A particle in a wavy disc with the harmonics 1, 3 and 5

A hard wall follows (0.8ρ cos t, ρ sin t), with ρ = 1 + 0.15 cos t − 0.05 cos 3t + 0.1 cos 5t. Bound the lowest eigenvalue λ of the continuum −∇² inside.

Bounds, including those on the sums u and v, are rounded outwards (lower ones down, upper ones up). Percentages come from the printed bounds.

The area is 0.814π, so Faber–Krahn gives λ ≥ 7.104. In polar coordinates, these two sums solve −∇²ψ = k²ψ exactly, for k = 2.67 and 2.89:

u = J₀(2.67r) + 0.33 J₁(2.67r) cos θ − 0.28 J₂(2.67r) cos 2θ − 0.02 J₃(2.67r) cos 3θ + 6.7 J₅(2.67r) cos 5θ
v = J₀(2.89r) + 0.38 J₁(2.89r) cos θ − 0.13 J₂(2.89r) cos 2θ + 0.06 J₃(2.89r) cos 3θ − 0.9 J₄(2.89r) cos 4θ + 4.8 J₅(2.89r) cos 5θ

Along the part of the wall that symmetry doesn't repeat, with each term rounded to four decimals and left out if that gives zero:

t | r, θ | u on the wall | v on the wall
0° | 0.960, 0.0° | −0.0793 + 0.1587 − 0.1273 − 0.0046 + 0.1460 = 0.0935 | −0.1744 + 0.1589 − 0.0619 + 0.0161 − 0.0932 + 0.1479 = −0.0066
15° | 0.925, 18.5° | −0.0336 + 0.1578 − 0.0988 − 0.0024 − 0.0056 = 0.0174 | −0.1309 + 0.1619 − 0.0485 + 0.0085 − 0.0227 − 0.0057 = −0.0374
30° | 0.891, 35.8° | 0.0129 + 0.1403 − 0.0377 + 0.0012 − 0.1048 = 0.0119 | −0.0855 + 0.1471 − 0.0187 − 0.0042 + 0.0588 − 0.1069 = −0.0094
45° | 0.970, 51.3° | −0.0915 + 0.0977 + 0.0281 + 0.0042 − 0.0351 = 0.0034 | −0.1859 + 0.0971 + 0.0136 − 0.0147 + 0.0870 − 0.0355 = −0.0384
60° | 1.121, 65.2° | −0.2576 + 0.0473 + 0.0882 + 0.0059 + 0.2367 = 0.1205 | −0.3302 + 0.0391 + 0.0406 − 0.0202 + 0.0237 + 0.2353 = −0.0117
75° | 1.157, 77.9° | −0.2884 + 0.0211 + 0.1242 + 0.0038 + 0.2831 = 0.1438 | −0.3533 + 0.0162 + 0.0563 − 0.0130 − 0.1079 + 0.2802 = −0.1215
90° | 1.000, 90.0° | −0.1291 + 0.1307 = 0.0016 | −0.2205 + 0.0628 − 0.1060 = −0.2637
105° | 0.819, 102.1° | 0.1175 − 0.0386 + 0.1002 − 0.0019 − 0.0621 = 0.1151 | 0.0196 − 0.0420 + 0.0505 + 0.0068 − 0.0367 − 0.0638 = −0.0656
120° | 0.787, 114.8° | 0.1659 − 0.0786 + 0.0681 − 0.0028 − 0.0492 = 0.1034 | 0.0694 − 0.0867 + 0.0345 + 0.0101 + 0.0077 − 0.0507 = −0.0157
135° | 0.842, 128.7° | 0.0845 − 0.1132 + 0.0248 − 0.0031 + 0.0186 = 0.0116 | −0.0140 − 0.1218 + 0.0124 + 0.0110 + 0.0547 + 0.0190 = −0.0387
150° | 0.817, 144.2° | 0.1201 − 0.1494 − 0.0345 − 0.0010 + 0.0706 = 0.0058 | 0.0223 − 0.1627 − 0.0174 + 0.0034 + 0.0440 + 0.0726 = −0.0378
165° | 0.705, 161.5° | 0.2927 − 0.1820 − 0.0728 + 0.0013 + 0.0016 = 0.0408 | 0.2030 − 0.2069 − 0.0374 − 0.0046 − 0.0090 + 0.0017 = −0.0532
180° | 0.640, 180.0° | 0.3929 − 0.1908 − 0.0795 + 0.0017 − 0.0225 = 0.1018 | 0.3111 − 0.2211 − 0.0413 − 0.0064 − 0.0231 − 0.0234 = −0.0042

A fine grid with a bound on the second derivative proves u ≥ 0.0010 and v ≤ −0.0040 on the whole wall. As v(0) = 1, a nodal domain of v lies inside, so λ ≤ 2.89² = 8.3521. If u were negative somewhere inside, that nodal domain would have the level 2.67², and so by Faber–Krahn an area of at least 0.8112π. For r ≤ 0.1, |Jₘ(x)| ≤ (x/2)ᵐ/m! gives u ≥ J₀(0.267) − 0.047 > 0. The remaining area 0.804π is too small. So u is positive, and by Barta λ ≥ 2.67² = 7.1289. Linear programs for the coefficients, which must leave a margin for the gaps in the grid, give:

highest order | lower | upper | gap/upper | time
0 | 4.2 | 14.2 | 70% | 0.2 s
1 | 4.85 | 9.38 | 48% | 0.4 s
2 | 6.12 | 9.01 | 32% | 0.3 s
4 | 6.23 | 8.81 | 29% | 0.4 s
7 | 7.36 | 8.08 | 8.9% | 0.5 s
11 | 7.49 | 7.96 | 5.9% | 1.3 s
17 | 7.61 | 7.84 | 2.9% | 1.9 s

The best lower bound, 7.61, beats Faber–Krahn by 7.1%.